Ising model on the pyrochlore lattice, with J₁, J₂, J₃′, Y and h

The infinite pyrochlore lattice has sites (0,0,0), (1,1,0), (1,0,1), (0,1,1), repeated with periods (2,2,0), (2,0,2) and (0,2,2), with metric R² = x² + y² + z². Each site has a spin σ = ±1, and H = Σ J σᵢσⱼ + Σ Y σᵢσⱼσₖσₗ − Σ h σᵢ, counting each pair once, with couplings labelled by symmetry class. Y acts on every image of the regular tetrahedron (0,0,0), (1,1,0), (1,0,1), (0,1,1) (1/2 per site).

class | R² | example | pairs per site
1 | 2 | (0,0,0) to (1,1,0) | 3
2 | 6 | (0,0,0) to (2,−1,1) | 6
3′ | 8 | (0,0,0) to (2,2,0), a site at its midpoint | 3

Bound the ground-state energy per site, E₀, for (J₁, J₂, J₃′, Y, h) = (5, −2, 1, 1, 11), (12, 1, 1, 5, 11), (−20, 5, 10, −6, 39), (3, 3, 2, 1, 3) and (3, 1, 2, 1, 5).

With spatial averages M = ⟨σ⟩, C = ⟨σᵢσⱼ⟩ and U = ⟨σᵢσⱼσₖσₗ⟩, the energy per site is E = 3J₁C₁ + 6J₂C₂ + 3J₃′C₃′ + (1/2)YU − hM. An inequality that holds in every state of a small cluster can be averaged over all the cluster's symmetry images. That makes it a linear constraint on these moments in any configuration, periodic or not. Below, a, b, c, … are the values on a cluster's sites, in order, and brackets give the classes of their pairs. Each step adds a constraint that the last optimum violates, and minimizes E again. The steps were picked from a wider search, with the final certificate known.

For (5, −2, 1, 1, 11), E = −11M + 15C₁ − 12C₂ + 3C₃′ + (1/2)U. Term by term, E ≥ −83/2 at the moments (M, C₁, C₂, C₃′, U) = (1, −1, 1, −1, −1).
On the pair a (0,0,0), b (1,1,0) [in class 1], L₁ = ⟨(1−a)(1−b)⟩ = 1 − 2M + C₁ ≥ 0. It was −2 at the last optimum; now linear programming gives E ≥ −61/2 at (0, −1, 1, −1, −1).
On the triangle a (0,0,0), b (1,1,0), c (2,−1,1) [ab in class 1; ac, bc in 2], ⟨(a+b−c)²⟩ = 3 + 2C₁ − 4C₂ ≥ 1, as the sum is odd, so L₂ = 1 + C₁ − 2C₂ ≥ 0. It was −2; now E ≥ −37/2 at (0, −1, 0, −1, −1).
On (0,0,0), (1,1,0), (2,2,0) [ab, bc in 1; ac in 3′], (a+b+c)² ≥ 1 gives L₃ = 1 + 2C₁ + C₃′ ≥ 0. It was −2; now E ≥ −15 at (1/2, 0, 1/2, −1, −1).
On (0,0,0), (2,2,0) [in class 3′], L₄ = ⟨(1−a)(1−b)⟩ = 1 − 2M + C₃′ ≥ 0. It was −1; now E ≥ −85/6 at (1/3, −1/3, 1/3, −1/3, −1).
On the regular tetrahedron a (0,0,0), b (1,1,0), c (1,0,1), d (0,1,1) [all pairs in class 1], ⟨(a+b+c+d−1)²⟩ = 5 − 8M + 12C₁ ≥ 1, so L₅ = 1 − 2M + 3C₁ ≥ 0. It was −2/3; now E ≥ −123/10 at (1/5, −1/5, 2/5, −3/5, −1).
On the regular tetrahedron a (0,0,0), b (1,1,0), c (1,0,1), d (0,1,1) [all pairs in class 1; abcd in U], ⟨(1−a)(1−b)(1−c)(1−d) + (1+a)(1+b)(1+c)(1+d)⟩ = 2 + 12C₁ + 2U, so L₆ = 1 + 6C₁ + U ≥ 0. It was −6/5; now E ≥ −12 at (1/2, 0, 1/2, 0, −1).
The certificate is E + 12 = (3/4)L₁ + 6L₂ + 3L₄ + (7/4)L₅ + (1/2)L₆, in which no term is negative. From above, a search of periodic cells suggests σ = −1 only at (0,0,0), (3,2,1), (1,3,2), (2,1,3), with periods (4,0,0), (0,4,0), (0,0,4) (16-site cell). Per cell 24 of 48, 24 of 96 and 24 of 48 pairs are antiparallel, which matches the optimum, so E₀ = −12.
Relative to the ordering energy (a uniformly random configuration’s energy minus this one’s), 12, the gap went 246%, 154%, 54%, 25%, 18%, 2.5%, 0, and dropping one constraint reopens it to 58% (L₂), 25% (L₄), 9.7% (L₅) or 2.5% (L₆). Dropping just L₁ costs nothing. For general couplings the multipliers are (6Y + 3h − 6J₁ − 6J₂ − 18J₃′)/4 on L₁, −3J₂ on L₂, 3J₃′ on L₄, (6J₁ + 6J₂ + 6J₃′ − 6Y − h)/4 on L₅ and Y/2 on L₆. Varying h alone, the proof holds for 10 ≤ h ≤ 18.

For (12, 1, 1, 5, 11), E = −11M + 36C₁ + 6C₂ + 3C₃′ + (5/2)U. With L₁ to L₆, E ≥ −167/10 at (1/5, −1/5, −1, −3/5, 1/5).
On (2,2,0), (1,0,1), (3,1,2) [all pairs in class 2], (a+b+c)² ≥ 1 gives L₇ = 1 + 3C₂ ≥ 0. It was −2; now E ≥ −127/10 at (1/5, −1/5, −1/3, −3/5, 1/5).
On a (2,1,−1), b (1,2,−1), c (0,0,0), d (1,1,0), e (2,2,0), f (1,0,1), g (0,1,1) [ab, ad, ae, bd, be, cd, cf, cg, de, df, dg, fg in 1; ac, af, bc, bg, ef, eg in 2; ag, bf, ce in 3′], ⟨(a+b+c+2d+e+f+g−1)²⟩ = 11 − 16M + 36C₁ + 12C₂ + 6C₃′ ≥ 1, so L₈ = 5 − 8M + 18C₁ + 6C₂ + 3C₃′ ≥ 0. It was −4; now E ≥ −9 at (1/2, 0, −1/3, 1/3, −1).
On the sites of L₈, ⟨(a+b+c+d+e+f+g−2)²⟩ = 11 − 28M + 24C₁ + 12C₂ + 6C₃′ ≥ 1, so L₉ = 5 − 14M + 12C₁ + 6C₂ + 3C₃′ ≥ 0. It was −3; now E ≥ −87/10 at (1/5, −1/5, −1/3, 11/15, 1/5).
The certificate is E + 87/10 = (6/5)L₅ + (5/2)L₆ + (9/10)L₈ + (1/10)L₉. Take σ = −1 only at (1,1,−4), (0,2,−2), (1,3,−2), (0,0,0), (1,0,1), (1,2,3), (0,3,3), (1,0,5), with periods (2,2,0), (2,−2,0), (2,0,10) (20-site cell). Per cell 36 of 60, 72 of 120 and 16 of 60 pairs are antiparallel, and the moments are (1/5, −1/5, −1/5, 7/15, 1/5), so E₀ = −87/10.
Relative to the ordering energy, 87/10, the gap went 92%, 46%, 3.4%, 0, and dropping one constraint reopens it to 9.2% (L₅), 139% (L₆), 26% (L₈) or 3.4% (L₉). The simpler choice of σ = −1 only at (0,0,0), (1,1,0), (1,3,2), (1,2,3), (1,1,4), with periods (2,2,0), (2,−2,0), (2,0,6) (12-site cell) has moments (1/6, −2/9, −2/9, 5/9, 1/3), so the certificate's nonzero term is L₉ = 1/3, and it lies (1/10)·(1/3) = 1/30 above the lower bound.

For (−20, 5, 10, −6, 39), E = −39M − 60C₁ + 30C₂ + 30C₃′ − 3U. With L₁ to L₉, E ≥ −103 at (0, 1, −1/3, −1, 1).
On (−1,−1,0), (0,0,0), (1,0,1) [ab, bc in 1; ac in 2], (a−b+c)² ≥ 1 gives L₁₀ = 1 − 2C₁ + C₂ ≥ 0. It was −4/3; now E ≥ −63 at (0, 1, 1, −1, 1).
On the sites of L₃, (a−b+c)² ≥ 1 gives L₁₁ = 1 − 2C₁ + C₃′ ≥ 0. It was −2; now E ≥ −56 at (1/3, 1/3, −1/3, −1/3, 1).
On a (4,0,0), b (1,1,0), c (2,2,0), d (1,0,1), e (3,1,2) [bc, bd in 1; ae, cd, ce, de in 2; ac, be in a further class 3, with R² = 8; ab, ad in a further class 4, with R² = 10], ⟨(a−b+2c+d+2e−2)²⟩ = 15 − 20M − 6C₁ + 20C₂ ≥ 1, so L₁₂ = 7 − 10M − 3C₁ + 10C₂ ≥ 0. It was −2/3; now E ≥ −54 at (3/7, 3/7, −1/7, −1/7, 1).
On a (0,0,0), b (1,1,0), c (2,2,0), d (1,0,1), e (0,1,1), add these lines, whose means follow the arrows:
  2b − 2(a + d + e) − 4c → −8M
  ad + ae + de − (ab + bd + be) − 2bc → −2C₁
  2(cd + ce) → 4C₂
  2ac → 2C₃′
  −abde → −U
Over 2⁵ states the least sum is −5, so L₁₃ = 5 − 8M − 2C₁ + 4C₂ + 2C₃′ − U ≥ 0. It was −8/7; now E ≥ −51 at (4/15, 1/3, −1/3, −1/3, 1/5).
On a (2,1,−1), b (0,0,0), c (1,1,0), d (2,2,0), e (1,0,1), f (0,1,1) [ac, ad, bc, be, bf, cd, ce, cf, ef in 1; ab, ae, de, df in 2; af, bd in 3′], ⟨(a+b−c+d+e+f−1)²⟩ = 7 − 8M − 2C₁ + 8C₂ + 4C₃′ ≥ 1, so L₁₄ = 3 − 4M − C₁ + 4C₂ + 2C₃′ ≥ 0. It was −2/5; now E ≥ −354/7 at (3/7, 3/7, −1/7, −1/7, −1/7).
On the sites of L₈, ⟨(a+b+c−2d+e+f+g−1)²⟩ = 11 − 8M − 12C₁ + 12C₂ + 6C₃′ ≥ 1, so L₁₅ = 5 − 4M − 6C₁ + 6C₂ + 3C₃′ ≥ 0. It was −4/7; now E ≥ −99/2 at (1/2, 1/2, 0, 0, 0).
The certificate is E + 99/2 = (15/4)L₄ + (27/4)L₁₀ + (117/8)L₁₁ + 3L₁₃ + (15/8)L₁₅. Take σ = −1 only at (0,0,0), (3,3,0), (3,0,3), (0,3,3), with periods (4,0,0), (0,4,0), (0,0,4) (16-site cell). Per cell 12 of 48, 48 of 96 and 24 of 48 pairs are antiparallel, which matches the optimum, so E₀ = −99/2.
Relative to the ordering energy, 99/2, the gap went 108%, 27%, 13%, 9.1%, 3.0%, 2.2%, 0, and dropping one constraint reopens it to 1.2% (L₄), 2.7% (L₁₀), 27% (L₁₁), 6.1% (L₁₃) or 2.2% (L₁₅). As C₃′ = −(1/2)L₄ − (3/2)L₁₀ + (3/4)L₁₁ + (1/4)L₁₅, any configuration within ε of E₀ has −(2/9)ε ≤ C₃′ ≤ (2/15)ε.

For (3, 3, 2, 1, 3), E = −3M + 9C₁ + 18C₂ + 6C₃′ + (1/2)U. With L₁ to L₁₅, E ≥ −49/4 at (−1/12, 0, −1/3, −1, −1).
On a (2,1,−1), b (0,0,0), c (2,2,0), d (1,0,1), e (0,1,1) [ac, bd, be, de in 1; ab, ad, cd, ce in 2; ae, bc in 3′], ⟨(a+b+c+d+e)²⟩ = 5 + 8C₁ + 8C₂ + 4C₃′ ≥ 1, so L₁₆ = 1 + 2C₁ + 2C₂ + C₃′ ≥ 0. It was −2/3; now E ≥ −865/94 at (8/47, 3/47, −1/3, −65/141, −1).
On the octahedron a (2,1,−1), b (1,2,−1), c (0,0,0), d (2,2,0), e (1,0,1), f (0,1,1) [ab, ad, bd, ce, cf, ef in 1; ac, ae, bc, bf, de, df in 2; af, be, cd in 3′], ⟨(a+b+c+d+e+f−1)²⟩ = 7 − 12M + 12C₁ + 12C₂ + 6C₃′ ≥ 1, so L₁₇ = 1 − 2M + 2C₁ + 2C₂ + C₃′ ≥ 0. It was −16/47; now E ≥ −9 at (0, 1/6, −1/3, −2/3, −1).
On the sites of L₈, ⟨(a+b+c−d+e+f+g)²⟩ = 7 + 12C₂ + 6C₃′ ≥ 1, so L₁₈ = 1 + 2C₂ + C₃′ ≥ 0. It was −1/3; now E ≥ −17/2 at (0, 0, −1/3, −1/3, −1).
On a (2,1,−1), b (1,2,−1), c (0,0,0), d (1,1,0), e (2,2,0), f (1,0,1), g (0,1,1), add:
  ab + ae + be + cf + cg + fg → 6C₁
  ac + af + bc + bg + ef + eg → 6C₂
  ag + bf + ce → 3C₃′
  abde + cdfg → 2U
Over 2⁷ states the least sum is −3, so L₁₉ = 3 + 6C₁ + 6C₂ + 3C₃′ + 2U ≥ 0. It was −2; now E ≥ −8 at (0, 0, −1/3, −1/3, 0).
The certificate is E + 8 = 2L₇ + (9/4)L₁₆ + (3/2)L₁₇ + (3/2)L₁₈ + (1/4)L₁₉. Take σ = −1 only at (0,2,−2), (1,3,−2), (0,3,−1), (0,0,0), (−2,2,0), (3,3,0), (1,0,1), (0,1,1), (3,2,1), (2,3,1), (−2,0,2), (−1,1,2), (−1,0,3), (2,1,3), (1,2,3), (1,1,4), with periods (0,4,0), (4,0,4), (4,0,−4) (32-site cell). Per cell 48 of 96, 128 of 192 and 64 of 96 pairs are antiparallel, which matches the optimum, so E₀ = −8.
Relative to the ordering energy, 8, the gap went 53%, 15%, 13%, 6.3%, 0, and dropping one constraint reopens it to 39% (L₇), 13% (L₁₆), 5.4% (L₁₇), 6.3% (L₁₈) or 6.3% (L₁₉). For general couplings the multipliers are 2J₂ − 2J₃′ on L₇, (6J₁ − 3Y − 2h)/4 on L₁₆, h/2 on L₁₇, (6J₃′ − 3J₁)/2 on L₁₈ and Y/4 on L₁₉. Varying h alone, the proof holds for 0 ≤ h ≤ 15/2.

For (3, 1, 2, 1, 5), E = −5M + 9C₁ + 6C₂ + 6C₃′ + (1/2)U. With L₁ to L₁₉, E ≥ −6 at (0, 0, 0, −1, 0).
The certificate is E + 6 = (3/2)L₃ + (3/2)L₄ + (5/4)L₁₆ + L₁₇ + (1/4)L₁₉. Take σ = −1 only at (0,0,0), (−2,2,0), (3,3,0), (1,0,1), (0,1,1), (3,2,1), (2,3,1), (0,−2,2), (1,−1,2), (−2,0,2), (−1,1,2), (0,−1,3), (−1,0,3), (2,1,3), (1,2,3), (1,1,4), with periods (4,4,0), (4,0,4), (0,4,4) (32-site cell). Per cell 48 of 96, 96 of 192 and 96 of 96 pairs are antiparallel, which matches the optimum, so E₀ = −6.
Relative to the ordering energy, 6, dropping one constraint reopens the gap to 8.3% (L₃), 2.1% (L₄), 3.3% (L₁₇) or 8.3% (L₁₉). Dropping just L₁₆ costs nothing. The simpler choice of σ = −1 only at (0,0,0), (3,3,0), (0,4,0), (1,5,0), (0,1,1), (3,2,1), (2,3,1), (1,2,3), with periods (2,0,2), (2,4,−2), (−2,4,2) (16-site cell) has moments (0, −1/6, 1/6, −2/3, 0), so the certificate's nonzero terms are L₄ = 1/3, L₁₆ = 1/3, L₁₇ = 1/3 and L₁₉ = 1, and it lies (3/2)·(1/3) + (5/4)·(1/3) + 1/3 + (1/4)·1 = 3/2 above the lower bound.

The searches whose results were kept took 1 s.